Which rows of the Q and G conditions a lower bound can do without

Example 1: fulminic acid, in def2-SVP

Fulminic acid (CHNO, SMILES C#[N+][O-]). Its nuclei are fixed at these points, in Å:
C 0 0 1.167
N 0 0 0.014
O 0 0 −1.164
H 0 0 2.209
We keep 16 electrons in 44 localized RHF/def2-SVP orbitals, and freeze 6 core electrons. Filled in Hartree–Fock: 1 = σ(C–N), 2 = πx(C–N), 3 = πy(C–N), 4 = σ(C–H), 5 = σ(N–O), 6 = sp(O), 7 = px(O), 8 = py(O). Empty: 9 = σ*(C–N), 10 = πx*(C–N–O), 11 = πy*(C–N–O), 12 = σ*(C–H), 13 = σ*(N–O). Outer (empty, and beyond the valence shells): 14–22 = s, px, py, pz, dxy, dyz, dz², dxz, dx²−y² on C; 23–31 = s, px, py, pz, dxy, dyz, dz², dxz, dx²−y² on N; 32–40 = s, px, py, pz, dxy, dyz, dz², dxz, dx²−y² on O; 41–44 = s, px, py, pz on H.

H is the Hamiltonian in these orbitals, defined by its integrals rounded to doubles, and E₀ is its lowest singlet energy, in this finite basis and not the continuum. Energies are in millihartree, measured from the Hartree–Fock energy, rounded to −167.49854 hartree. Hartree–Fock means the solution that our iterations reach, which need not be the lowest. Bounds are proved, rounding errors included, and other numbers are only computed. The bounds are rounded outwards, and the windows between them come from the printed numbers, as do percentages. A solve can stop short of its optimum, usually by under 0.1 millihartree, so two solves of the same program can differ slightly.

A lower bound L comes from a semidefinite program that writes H − L as a sum of squares, plus terms that vanish at this electron number and spin. The P, Q and G conditions supply the squares O†O in which O is a sum of terms a_p a_q (P), of terms a†_p a†_q (Q), or of terms a†_p a_q and a constant (G). The dual program minimizes the energy over one- and two-electron density matrices that give the vanishing terms a zero mean and no allowed square a negative one. No real state need have these relaxed density matrices. A square's mean is a quadratic form in its coefficients, so each condition says that this form's matrix has no negative eigenvalue. To write it, we normal-order the terms with respect to Hartree–Fock, and count distinct products of spin-orbital operators as orthonormal.

An upper bound comes from a trial state, for which we try two or more choices of orbitals and starting point, suggested by a rough solve of a larger program that also has squares of cubic operators, and keep the most promising. Apart from the bound, we compute the state's second-order perturbation correction, from a random sample of its terms if there are too many to sum.

A selected-CI trial state of about 1 million determinants in localized orbitals gives E₀ ≤ −496.8, and second-order perturbation theory would lower its energy by 12.9. P, Q and G give E₀ ≥ −659.8, so the window between the bounds is 163.0 wide.

Each of P, Q and G splits into blocks by the spin of O, with a row for each of its orthonormal two-operator terms. The table describes an optimal certificate. A block's weight is the sum of its squared coefficients, its rank counts the orthogonal squares that weigh over 1 millihartree, and its slack is the mean of its squares in the trial state. A spin multiplet of squares counts once in the rank, and in full in the weight.
block | rows | rank | weight | slack
singlet P | 990 | 644 | 72000 | 26.3
triplet P | 946 | 514 | 150000 | 19.6
singlet Q | 990 | 22 | 2100 | 7.1
triplet Q | 946 | 2 | 320 | 1.4
singlet G | 1936 | 281 | 93000 | 80.9
triplet G | 1936 | 157 | 44000 | 27.6

We now remove rows from Q and G, to make the program smaller. We sort the orbitals into classes: n = 6–8 (filled, on one atom); f = 1–5 (other filled); e = 9–13 (empty valence); o = 14–44 (outer). The rows n†o of G are the terms a†_p a_q with p in n and q in o, the rows n†o† of Q are the terms a†_p a†_q, and ∗ is any orbital. Each round tries several removals, solves each roughly to find its loss, and keeps the one that loses least per row. We then solve that one accurately, so its bound can differ a little from what the loss suggests. Before solving, we find the rows' weight in the present certificate, and their deletion cost: the mean that the squares would have at the relaxed density matrices, where they now vanish, if we just deleted those terms.

A round's candidates are all such sets of rows, each within one block, that hold over 3.5% of the rows left in Q and G, counting as one any that would remove the same pairs of orbitals from the same block. With P, Q and G alone, we pass over any candidate that has 30% or more of the weight that Q and G began with. If we have more than eight to choose from, we try the four with the lowest value of (deletion cost + 0.01 × weight + 0.3)/rows^1.5, and four others at random. We leave out of the tables any whose solve doesn't converge. We stop after 11 rounds, or sooner if our losses reach half the window of P, Q and G, or if a round has fewer than four removals to compare.

Round 1, with 5808 rows of Q and G. We try 8 of the 26 candidates.
removal | rows | weight | deletion cost
(a) e†∗† from singlet Q | 210 | 90 | 21.9
(b) o†∗† from singlet Q | 899 | 38 | 15.1
(c) o†o† from triplet Q | 465 | 0.1 | 0.08
(d) o†∗† from triplet Q | 868 | 11 | 0.36
(e) ∗†∗† from triplet Q | 946 | 320 | 0.00
(f) f†∗ from singlet G | 220 | 41000 | 357
(g) o†∗ from singlet G | 1364 | 21000 | 256
(h) ∗†f from singlet G | 220 | 3200 | 357
Losses (here and below, from the unrounded bounds), smallest first: (c) 0.09, (d) 0.36, (e) 1.3, (b) 7.4, (a) 10.6, (h) 2180, (f) 2730, (g) 2850.
We remove (c), which leaves E₀ ≥ −659.9, a window of 163.1.

Round 2, with 5343 rows of Q and G. We try 8 of the 25 candidates.
removal | rows | weight | deletion cost
(a) o†∗† from singlet Q | 899 | 38 | 15.1
(b) ∗†∗† from singlet Q | 990 | 2100 | 0.00
(c) o†∗† from triplet Q | 403 | 11 | 0.28
(d) ∗†∗† from triplet Q | 481 | 320 | 0.00
(e) e†∗ from singlet G | 220 | 11000 | 318
(f) ∗†f from singlet G | 220 | 3200 | 357
(g) f†∗ from triplet G | 220 | 22000 | 50.1
(h) ∗†e from triplet G | 220 | 2200 | 28.5
Losses, smallest first: (c) 0.27, (d) 1.2, (a) 7.3, (b) 11.4, (h) 30.7, (g) 64.2, (f) 2210, (e) 3160.
We remove (c), which leaves E₀ ≥ −660.2, a window of 163.4.

Round 3, with 4940 rows of Q and G. We try 8 of the 21 candidates.
removal | rows | weight | deletion cost
(a) f†∗† from singlet Q | 210 | 1300 | 19.9
(b) o†o† from singlet Q | 496 | 9.5 | 9.5
(c) o†∗† from singlet Q | 899 | 38 | 15.1
(d) ∗†∗† from singlet Q | 990 | 2100 | 0.00
(e) ∗†f from singlet G | 220 | 3200 | 357
(f) ∗†e from singlet G | 220 | 7800 | 240
(g) o†∗ from triplet G | 1364 | 6800 | 31.0
(h) ∗†o from triplet G | 1364 | 39000 | 44.7
Losses, smallest first: (b) 5.9, (a) 6.6, (c) 7.3, (d) 11.3, (g) 49.0, (h) 85.0, (e) 2450, (f) 3170.
We remove (c), which leaves E₀ ≥ −667.4, a window of 170.6.

Round 4, with 4041 rows of Q and G. We try 8 of the 24 candidates.
removal | rows | weight | deletion cost
(a) o†e from singlet G | 155 | 520 | 15.8
(b) ∗†f from singlet G | 220 | 3600 | 368
(c) f†o from triplet G | 155 | 21000 | 21.4
(d) o†f from triplet G | 155 | 16 | 15.6
(e) o†e from triplet G | 155 | 120 | 2.8
(f) o†o from triplet G | 961 | 7200 | 6.1
(g) o†∗ from triplet G | 1364 | 7300 | 36.9
(h) ∗†f from triplet G | 220 | 1100 | 54.2
Losses, smallest first: (e) 2.4, (d) 11.7, (f) 12.2, (c) 26.7, (h) 56.9, (g) 61.0, (a) 61.9, (b) 2650.
We remove (f), which leaves E₀ ≥ −679.6, a window of 182.8.

Round 5, with 3080 rows of Q and G. We try 8 of the 27 candidates.
removal | rows | weight | deletion cost
(a) o†o from singlet G | 961 | 17000 | 37.0
(b) o†∗ from singlet G | 1364 | 18000 | 266
(c) n†∗ from triplet G | 132 | 13000 | 32.6
(d) e†o from triplet G | 155 | 3000 | 4.6
(e) e†∗ from triplet G | 220 | 3500 | 51.3
(f) o†e from triplet G | 155 | 96 | 2.4
(g) o†∗ from triplet G | 403 | 140 | 43.6
(h) ∗†n from triplet G | 132 | 410 | 35.0
Losses, smallest first: (f) 3.1, (d) 7.0, (h) 38.9, (g) 48.8, (c) 50.2, (e) 64.3, (a) 2480, (b) 4280.
We remove (f), which leaves E₀ ≥ −682.7, a window of 185.9.

Round 6, with 2925 rows of Q and G. We try 8 of the 25 candidates.
removal | rows | weight | deletion cost
(a) o†e from singlet G | 155 | 510 | 17.0
(b) o†o from singlet G | 961 | 17000 | 36.6
(c) o†∗ from singlet G | 1364 | 18000 | 266
(d) ∗†n from singlet G | 132 | 2200 | 254
(e) e†o from triplet G | 155 | 2400 | 3.6
(f) e†∗ from triplet G | 220 | 2900 | 51.1
(g) o†∗ from triplet G | 248 | 42 | 40.8
(h) ∗†o from triplet G | 403 | 39000 | 55.1
Losses, smallest first: (e) 6.5, (g) 45.7, (f) 63.1, (a) 68.0, (h) 92.0, (d) 897, (b) 2530, (c) 4390.
We remove (e), which leaves E₀ ≥ −689.3, a window of 192.5.

Round 7, with 2770 rows of Q and G. We try 8 of the 23 candidates.
removal | rows | weight | deletion cost
(a) e†∗ from singlet G | 220 | 9400 | 332
(b) o†e from singlet G | 155 | 510 | 18.7
(c) o†o from singlet G | 961 | 18000 | 36.6
(d) o†∗ from singlet G | 1364 | 18000 | 266
(e) ∗†f from singlet G | 220 | 3600 | 377
(f) o†f from triplet G | 155 | 23 | 22.6
(g) o†∗ from triplet G | 248 | 43 | 41.0
(h) ∗†n from triplet G | 132 | 330 | 33.5
Losses, smallest first: (f) 26.3, (h) 38.6, (g) 46.9, (b) 72.3, (c) 2620, (e) 2760, (a) 4070, (d) 4470.
We remove (f), which leaves E₀ ≥ −715.6, a window of 218.8.

Round 8, with 2615 rows of Q and G. We try 8 of the 24 candidates.
removal | rows | weight | deletion cost
(a) f†∗ from singlet G | 220 | 39000 | 376
(b) o†n from singlet G | 93 | 110 | 102
(c) o†e from singlet G | 155 | 640 | 18.8
(d) o†o from singlet G | 961 | 25000 | 35.8
(e) o†∗ from singlet G | 1364 | 25000 | 271
(f) ∗†n from singlet G | 132 | 2200 | 254
(g) n†o from triplet G | 93 | 10000 | 21.9
(h) o†n from triplet G | 93 | 19 | 18.0
Losses, smallest first: (h) 20.6, (g) 37.2, (c) 65.6, (b) 362, (f) 914, (d) 2630, (a) 3720, (e) 4680.
We remove (h), which leaves E₀ ≥ −736.2, a window of 239.4.

Round 9, with 2522 rows of Q and G. We try 8 of the 23 candidates.
removal | rows | weight | deletion cost
(a) ∗†∗† from singlet Q | 91 | 320 | 0.00
(b) f†o from singlet G | 155 | 28000 | 102
(c) o†n from singlet G | 93 | 110 | 110
(d) o†e from singlet G | 155 | 630 | 17.9
(e) o†o from singlet G | 961 | 28000 | 34.3
(f) o†∗ from singlet G | 1364 | 28000 | 274
(g) f†∗ from triplet G | 220 | 14000 | 37.9
(h) ∗†o from triplet G | 248 | 16000 | 16.2
Losses, smallest first: (a) 4.5, (h) 43.9, (g) 50.6, (d) 60.0, (c) 401, (b) 610, (e) 2620, (f) 4860.
We remove (a), which leaves E₀ ≥ −740.7, a window of 243.9.

Round 10, with 2431 rows of Q and G. We try 8 of the 22 candidates.
removal | rows | weight | deletion cost
(a) n†∗ from singlet G | 132 | 18000 | 222
(b) f†o from singlet G | 155 | 28000 | 101
(c) o†n from singlet G | 93 | 110 | 108
(d) o†f from singlet G | 155 | 120 | 116
(e) o†e from singlet G | 155 | 620 | 18.1
(f) o†o from singlet G | 961 | 28000 | 34.2
(g) o†∗ from singlet G | 1364 | 29000 | 272
(h) ∗†∗ from triplet G | 417 | 20000 | 0.00
Losses, smallest first: (e) 59.5, (h) 73.3, (d) 330, (c) 397, (b) 614, (a) 1660, (f) 2610, (g) 4850.
We remove (h), which leaves E₀ ≥ −813.9, a window of 317.1.

In all, removing 65% of the rows of Q and G has taken the window from 163.0 to 317.1.

Example 2: fulminic acid with its C–N bond stretched to 2.15 Å, in 6-31G*

The definitions and methods carry over from above, with every symbol now referring to this example.

Fulminic acid (CHNO, SMILES C#[N+][O-]), with its C–N bond stretched from 1.15 to 2.15 Å. Its nuclei are fixed at these points, in Å:
C 0 0 1.847
N 0 0 −0.303
O 0 0 −1.481
H 0 0 2.889
We keep 16 electrons in 41 localized RHF/6-31G* orbitals, and freeze 6 core electrons. Filled in Hartree–Fock: 1 = πx(C–N), 2 = πy(C–N), 3 = σ(C–H), 4 = sp(N), 5 = σ(N–O), 6 = πx(N–O), 7 = πy(N–O), 8 = sp(O). Empty: 9 = sp(C), 10 = πx*(C–N–O), 11 = πy*(C–N–O), 12 = σ*(C–H), 13 = σ*(N–O). Outer (empty, and beyond the valence shells): 14–22 = s, px, py, pz, dxy, dyz, dz², dxz, dx²−y² on C; 23–31 = s, px, py, pz, dxy, dyz, dz², dxz, dx²−y² on N; 32–40 = s, px, py, pz, dxy, dyz, dz², dxz, dx²−y² on O; 41 = s on H.

Energies are in millihartree, measured from the Hartree–Fock energy, rounded to −167.09200 hartree.

A selected-CI trial state of about 2 million determinants in natural orbitals gives E₀ ≤ −786.1, and second-order perturbation theory would lower its energy by 16.1. P, Q and G give E₀ ≥ −991.3, so the window between the bounds is 205.2 wide.

The table describes an optimal certificate.
block | rows | rank | weight | slack
singlet P | 861 | 539 | 50000 | 38.2
triplet P | 820 | 431 | 110000 | 21.4
singlet Q | 861 | 27 | 2200 | 14.7
triplet Q | 820 | 4 | 430 | 2.7
singlet G | 1681 | 251 | 71000 | 94.9
triplet G | 1681 | 148 | 34000 | 33.2

We now remove rows from Q and G, to make the program smaller. We sort the orbitals into classes: c = 1, 2, 9, 10, 12 (most correlated, with an occupation in the trial state more than 0.3 from Hartree–Fock's); f = 3–8 (other filled); e = 11, 13–41 (other empty). The rows c†e of G are the terms a†_p a_q with p in c and q in e, the rows c†e† of Q are the terms a†_p a†_q, and ∗ is any orbital.

Round 1, with 5043 rows of Q and G. We try 8 of the 32 candidates.
removal | rows | weight | deletion cost
(a) e†∗† from singlet Q | 795 | 260 | 30.9
(b) ∗†∗† from singlet Q | 861 | 2200 | 0.00
(c) e†e† from triplet Q | 435 | 0.0 | 0.04
(d) e†∗† from triplet Q | 765 | 210 | 1.7
(e) ∗†∗† from triplet Q | 820 | 430 | 0.00
(f) e†∗ from singlet G | 1230 | 23000 | 481
(g) ∗†c from triplet G | 205 | 1200 | 24.5
(h) ∗†e from triplet G | 1230 | 31000 | 57.3
Losses (here and below, from the unrounded bounds), smallest first: (c) 0.04, (d) 1.9, (e) 2.6, (a) 19.9, (b) 24.3, (g) 30.6, (h) 83.6, (f) 6590.
We remove (c), which leaves E₀ ≥ −991.4, a window of 205.3.

Round 2, with 4608 rows of Q and G. We try 8 of the 31 candidates.
removal | rows | weight | deletion cost
(a) c†∗† from singlet Q | 195 | 430 | 16.7
(b) e†∗† from singlet Q | 795 | 260 | 30.9
(c) ∗†∗† from singlet Q | 861 | 2200 | 0.00
(d) e†∗† from triplet Q | 330 | 200 | 1.7
(e) ∗†∗† from triplet Q | 385 | 420 | 0.00
(f) e†f from singlet G | 180 | 250 | 233
(g) ∗†f from singlet G | 246 | 4300 | 527
(h) e†∗ from triplet G | 1230 | 7600 | 43.8
Losses, smallest first: (d) 1.8, (e) 2.5, (b) 19.9, (a) 20.4, (c) 24.3, (h) 60.9, (f) 977, (g) 5050.
We remove (d), which leaves E₀ ≥ −993.2, a window of 207.1.

Round 3, with 4278 rows of Q and G. We try 8 of the 31 candidates.
removal | rows | weight | deletion cost
(a) f†e† from singlet Q | 180 | 220 | 4.6
(b) e†e† from singlet Q | 465 | 24 | 21.2
(c) e†∗† from singlet Q | 795 | 270 | 32.3
(d) ∗†∗† from singlet Q | 861 | 2300 | 0.00
(e) e†f from singlet G | 180 | 250 | 232
(f) f†e from triplet G | 180 | 16000 | 36.5
(g) e†f from triplet G | 180 | 30 | 27.5
(h) e†∗ from triplet G | 1230 | 7900 | 44.1
Losses, smallest first: (a) 7.5, (b) 14.7, (g) 17.5, (c) 22.9, (d) 27.2, (f) 29.6, (h) 63.3, (e) 975.
We remove (c), which leaves E₀ ≥ −1016.1, a window of 230.0.

Round 4, with 3483 rows of Q and G. We try 8 of the 24 candidates.
removal | rows | weight | deletion cost
(a) e†e from singlet G | 900 | 24000 | 183
(b) ∗†c from singlet G | 205 | 3400 | 206
(c) f†∗ from triplet G | 246 | 20000 | 70.3
(d) e†c from triplet G | 150 | 50 | 12.0
(e) e†e from triplet G | 900 | 8700 | 15.6
(f) e†∗ from triplet G | 1230 | 8700 | 53.2
(g) ∗†c from triplet G | 205 | 1500 | 29.9
(h) ∗†f from triplet G | 246 | 1200 | 64.4
Losses, smallest first: (d) 8.2, (e) 25.7, (g) 44.5, (h) 87.3, (f) 91.2, (c) 115, (b) 3150, (a) 5480.
We remove (e), which leaves E₀ ≥ −1041.8, a window of 255.7.

Round 5, with 2583 rows of Q and G. We try 8 of the 23 candidates.
removal | rows | weight | deletion cost
(a) e†e from singlet G | 900 | 20000 | 185
(b) ∗†c from singlet G | 205 | 3500 | 209
(c) c†∗ from triplet G | 205 | 6500 | 32.4
(d) f†∗ from triplet G | 246 | 23000 | 77.0
(e) e†c from triplet G | 150 | 35 | 9.1
(f) e†∗ from triplet G | 330 | 86 | 54.9
(g) ∗†c from triplet G | 205 | 1400 | 26.0
(h) ∗†∗ from triplet G | 781 | 30000 | 0.00
Losses, smallest first: (e) 12.4, (g) 49.9, (c) 60.2, (f) 65.4, (d) 114, (h) 124, (b) 3260, (a) 8050.
We remove (e), which leaves E₀ ≥ −1054.2, a window of 268.1.

Round 6, with 2433 rows of Q and G. We try 8 of the 20 candidates.
removal | rows | weight | deletion cost
(a) c†∗ from singlet G | 205 | 15000 | 252
(b) e†c from singlet G | 150 | 340 | 107
(c) e†e from singlet G | 900 | 21000 | 181
(d) e†∗ from singlet G | 1230 | 22000 | 524
(e) c†∗ from triplet G | 205 | 5600 | 28.4
(f) e†f from triplet G | 180 | 48 | 43.6
(g) ∗†f from triplet G | 246 | 1100 | 67.0
(h) ∗†∗ from triplet G | 631 | 25000 | 0.00
Losses, smallest first: (f) 53.0, (e) 55.5, (g) 88.8, (h) 112, (b) 449, (a) 4040, (c) 8840, (d) 11300.
We remove (h), which leaves E₀ ≥ −1166.0, a window of 379.9.

In all, removing 64% of the rows of Q and G has taken the window from 205.2 to 379.9.

Example 3: cyanoacetylene with its C3–N bond stretched to 2.00 Å, in def2-SVP

The definitions and methods carry over from above, with every symbol now referring to this example.

Cyanoacetylene (C₃HN, SMILES C#CC#N, with its heavy atoms numbered from the left), with its C3–N bond stretched from 1.15 to 2.00 Å. Its nuclei are fixed at these points, in Å:
C1 0 0 2.061
C2 0 0 0.857
C3 0 0 −0.509
N 0 0 −2.509
H 0 0 3.11
We keep 18 electrons in 57 localized RHF/def2-SVP orbitals, and freeze 8 core electrons. Filled in Hartree–Fock: 1 = σ(C1–C2), 2 = πx(C1–C2), 3 = πy(C1–C2), 4 = σ(C1–H), 5 = σ(C2–C3), 6 = σ(C3–N), 7 = πx(C3–N), 8 = πy(C3–N), 9 = s(N). Empty: 10 = σ*(C1–C2), 11 = πx*(C1–C2), 12 = πy*(C1–C2), 13 = σ*(C1–H), 14 = σ*(C2–C3), 15 = σ*(C3–N), 16 = πx*(C3–N), 17 = πy*(C3–N). Outer (empty, and beyond the valence shells): 18–26 = s, px, py, pz, dxy, dyz, dz², dxz, dx²−y² on C1; 27–35 = s, px, py, pz, dxy, dyz, dz², dxz, dx²−y² on C2; 36–44 = s, px, py, pz, dxy, dyz, dz², dxz, dx²−y² on C3; 45–53 = s, px, py, pz, dxy, dyz, dz², dxz, dx²−y² on N; 54–57 = s, px, py, pz on H.

Energies are in millihartree, measured from the Hartree–Fock energy, rounded to −167.97367 hartree.

A selected-CI trial state of about 500,000 determinants in localized orbitals gives E₀ ≤ −652.0, and second-order perturbation theory would lower its energy by 52.1. P, Q and G give E₀ ≥ −929.6, so the window between the bounds is 277.6 wide.

The table describes an optimal certificate.
block | rows | rank | weight | slack
singlet P | 1653 | 1132 | 95000 | 47.2
triplet P | 1596 | 950 | 200000 | 25.0
singlet Q | 1653 | 23 | 1100 | 10.4
triplet Q | 1596 | 1 | 25 | 0.4
singlet G | 3249 | 406 | 100000 | 153.8
triplet G | 3249 | 226 | 48000 | 40.7

We now remove rows from Q and G, to make the program smaller. We sort the orbitals into classes: n = 9 (filled, on one atom); f = 1–8 (other filled); e = 10–17 (empty valence); o = 18–57 (outer). The rows n†o of G are the terms a†_p a_q with p in n and q in o, the rows n†o† of Q are the terms a†_p a†_q, and ∗ is any orbital.

Round 1, with 9747 rows of Q and G. We try 8 of the 26 candidates.
removal | rows | weight | deletion cost
(a) f†∗† from singlet Q | 428 | 900 | 23.9
(b) e†∗† from singlet Q | 428 | 140 | 28.4
(c) f†∗† from triplet Q | 420 | 24 | 0.02
(d) o†o† from triplet Q | 780 | 0.0 | 0.00
(e) o†∗† from triplet Q | 1460 | 0.5 | 0.04
(f) ∗†∗† from triplet Q | 1596 | 25 | 0.00
(g) o†∗ from singlet G | 2280 | 25000 | 233
(h) f†∗ from triplet G | 456 | 29000 | 69.9
Losses (here and below, from the unrounded bounds), smallest first: (d) 0.00, (e) 0.04, (c) 0.08, (f) 0.08, (b) 18.6, (a) 18.7, (h) 94.3, (g) 5490.
We remove (d), which leaves E₀ ≥ −929.6, a window of 277.6.

Round 2, with 8967 rows of Q and G. We try 8 of the 37 candidates.
removal | rows | weight | deletion cost
(a) f†o† from singlet Q | 320 | 8.2 | 0.82
(b) f†o† from triplet Q | 320 | 0.2 | 0.02
(c) e†o† from triplet Q | 320 | 0.0 | 0.01
(d) o†∗† from triplet Q | 680 | 0.5 | 0.04
(e) ∗†∗† from triplet Q | 816 | 25 | 0.00
(f) e†∗ from singlet G | 456 | 18000 | 542
(g) o†f from singlet G | 320 | 160 | 136
(h) f†o from triplet G | 320 | 26000 | 25.9
Losses, smallest first: (b) 0.00, (c) 0.01, (d) 0.03, (e) 0.07, (a) 1.1, (h) 34.2, (g) 372, (f) 8890.
We remove (b), which leaves E₀ ≥ −929.6, a window of 277.6.

Round 3, with 8647 rows of Q and G. We try 8 of the 35 candidates.
removal | rows | weight | deletion cost
(a) f†o† from singlet Q | 320 | 8.2 | 0.82
(b) e†o† from singlet Q | 320 | 3.2 | 2.7
(c) o†∗† from singlet Q | 1500 | 19 | 7.7
(d) e†o† from triplet Q | 320 | 0.0 | 0.02
(e) e†∗† from triplet Q | 420 | 21 | 0.02
(f) o†∗† from triplet Q | 360 | 0.3 | 0.03
(g) ∗†∗† from triplet Q | 496 | 23 | 0.00
(h) o†f from triplet G | 320 | 17 | 15.6
Losses, smallest first: (d) 0.02, (f) 0.03, (e) 0.07, (g) 0.07, (a) 1.1, (b) 2.5, (c) 5.2, (h) 9.9.
We remove (d), which leaves E₀ ≥ −929.7, a window of 277.7.

Round 4, with 8327 rows of Q and G. We try 8 of the 31 candidates.
removal | rows | weight | deletion cost
(a) f†o† from singlet Q | 320 | 8.3 | 0.82
(b) e†∗† from singlet Q | 428 | 140 | 28.4
(c) o†o† from singlet Q | 820 | 4.1 | 4.1
(d) o†∗† from singlet Q | 1500 | 19 | 7.7
(e) ∗†∗† from singlet Q | 1653 | 1100 | 0.00
(f) f†∗ from triplet G | 456 | 29000 | 70.1
(g) e†∗ from triplet G | 456 | 7300 | 56.4
(h) ∗†e from triplet G | 456 | 2500 | 40.9
Losses, smallest first: (a) 1.1, (c) 3.2, (d) 5.2, (b) 18.7, (e) 18.7, (h) 46.5, (g) 69.6, (f) 95.0.
We remove (a), which leaves E₀ ≥ −930.8, a window of 278.8.

Round 5, with 8007 rows of Q and G. We try 8 of the 29 candidates.
removal | rows | weight | deletion cost
(a) e†o† from singlet Q | 320 | 2.7 | 2.3
(b) o†o† from singlet Q | 820 | 3.6 | 3.6
(c) o†∗† from singlet Q | 1180 | 10 | 5.9
(d) ∗†∗† from singlet Q | 1333 | 930 | 0.00
(e) e†o from singlet G | 320 | 15000 | 37.5
(f) o†f from singlet G | 320 | 160 | 137
(g) e†∗ from triplet G | 456 | 7300 | 56.7
(h) o†o from triplet G | 1600 | 5800 | 5.8
Losses, smallest first: (a) 2.2, (b) 2.8, (c) 4.1, (h) 10.0, (d) 17.6, (g) 70.8, (e) 345, (f) 375.
We remove (b), which leaves E₀ ≥ −933.6, a window of 281.6.

Round 6, with 7187 rows of Q and G. We try 8 of the 28 candidates.
removal | rows | weight | deletion cost
(a) e†o† from singlet Q | 320 | 1.5 | 1.2
(b) o†∗† from singlet Q | 360 | 4.9 | 1.3
(c) ∗†∗† from singlet Q | 513 | 570 | 0.00
(d) ∗†e from singlet G | 456 | 9600 | 484
(e) f†o from triplet G | 320 | 27000 | 27.2
(f) o†o from triplet G | 1600 | 6000 | 5.8
(g) o†∗ from triplet G | 2280 | 6100 | 29.8
(h) ∗†o from triplet G | 2280 | 44000 | 51.1
Losses, smallest first: (a) 1.2, (b) 1.3, (f) 10.2, (c) 14.8, (e) 38.1, (g) 45.6, (h) 101, (d) 8830.
We remove (b), which leaves E₀ ≥ −934.9, a window of 282.9.

Round 7, with 6827 rows of Q and G. We try 8 of the 24 candidates.
removal | rows | weight | deletion cost
(a) e†o from singlet G | 320 | 16000 | 38.7
(b) e†∗ from singlet G | 456 | 19000 | 548
(c) o†e from singlet G | 320 | 590 | 38.3
(d) ∗†f from singlet G | 456 | 4900 | 711
(e) o†f from triplet G | 320 | 19 | 17.4
(f) o†e from triplet G | 320 | 110 | 3.6
(g) o†o from triplet G | 1600 | 6000 | 5.9
(h) o†∗ from triplet G | 2280 | 6100 | 29.8
Losses, smallest first: (f) 2.9, (g) 10.2, (e) 11.9, (h) 45.6, (c) 121, (a) 349, (d) 9200, (b) 9450.
We remove (g), which leaves E₀ ≥ −945.1, a window of 293.1.

Round 8, with 5227 rows of Q and G. We try 8 of the 23 candidates.
removal | rows | weight | deletion cost
(a) f†o from singlet G | 320 | 44000 | 139
(b) e†o from singlet G | 320 | 15000 | 40.4
(c) o†o from singlet G | 1600 | 22000 | 46.9
(d) o†f from triplet G | 320 | 26 | 23.4
(e) o†e from triplet G | 320 | 93 | 3.5
(f) o†∗ from triplet G | 680 | 120 | 32.7
(g) ∗†f from triplet G | 456 | 1200 | 80.5
(h) ∗†o from triplet G | 680 | 43000 | 56.0
Losses, smallest first: (e) 4.2, (d) 25.6, (f) 35.4, (g) 83.3, (h) 94.2, (b) 362, (a) 802, (c) 5280.
We remove (e), which leaves E₀ ≥ −949.4, a window of 297.4.

Round 9, with 4907 rows of Q and G. We try 8 of the 22 candidates.
removal | rows | weight | deletion cost
(a) ∗†∗† from triplet Q | 176 | 36 | 0.00
(b) o†e from singlet G | 320 | 550 | 40.0
(c) o†o from singlet G | 1600 | 22000 | 46.4
(d) f†o from triplet G | 320 | 29000 | 32.0
(e) e†∗ from triplet G | 456 | 5400 | 60.4
(f) o†f from triplet G | 320 | 25 | 22.9
(g) o†∗ from triplet G | 360 | 31 | 28.8
(h) ∗†o from triplet G | 680 | 40000 | 51.5
Losses, smallest first: (a) 0.13, (f) 26.5, (g) 31.2, (d) 61.9, (e) 78.0, (h) 91.8, (b) 127, (c) 5370.
We remove (a), which leaves E₀ ≥ −949.5, a window of 297.5.

Round 10, with 4731 rows of Q and G. We try 8 of the 21 candidates.
removal | rows | weight | deletion cost
(a) f†o from singlet G | 320 | 44000 | 140
(b) e†∗ from singlet G | 456 | 18000 | 555
(c) o†f from singlet G | 320 | 170 | 143
(d) o†o from singlet G | 1600 | 22000 | 46.2
(e) o†∗ from singlet G | 2280 | 23000 | 237
(f) f†o from triplet G | 320 | 29000 | 32.0
(g) o†f from triplet G | 320 | 25 | 22.9
(h) o†∗ from triplet G | 360 | 31 | 28.8
Losses, smallest first: (g) 26.5, (h) 31.2, (f) 61.9, (c) 407, (a) 814, (d) 5420, (e) 7090, (b) 9910.
We remove (g), which leaves E₀ ≥ −976.0, a window of 324.0.

Round 11, with 4411 rows of Q and G. We try 8 of the 18 candidates.
removal | rows | weight | deletion cost
(a) f†o from singlet G | 320 | 39000 | 150
(b) e†∗ from singlet G | 456 | 20000 | 550
(c) o†f from singlet G | 320 | 180 | 153
(d) o†e from singlet G | 320 | 710 | 38.1
(e) o†o from singlet G | 1600 | 29000 | 45.1
(f) o†∗ from singlet G | 2280 | 30000 | 243
(g) e†∗ from triplet G | 456 | 5600 | 58.9
(h) ∗†∗ from triplet G | 1009 | 29000 | 0.00
Losses, smallest first: (g) 68.1, (h) 102, (d) 118, (c) 435, (a) 875, (e) 5560, (f) 7930, (b) 9920.
We remove (h), which leaves E₀ ≥ −1078.4, a window of 426.4.

In all, removing 65% of the rows of Q and G has taken the window from 277.6 to 426.4.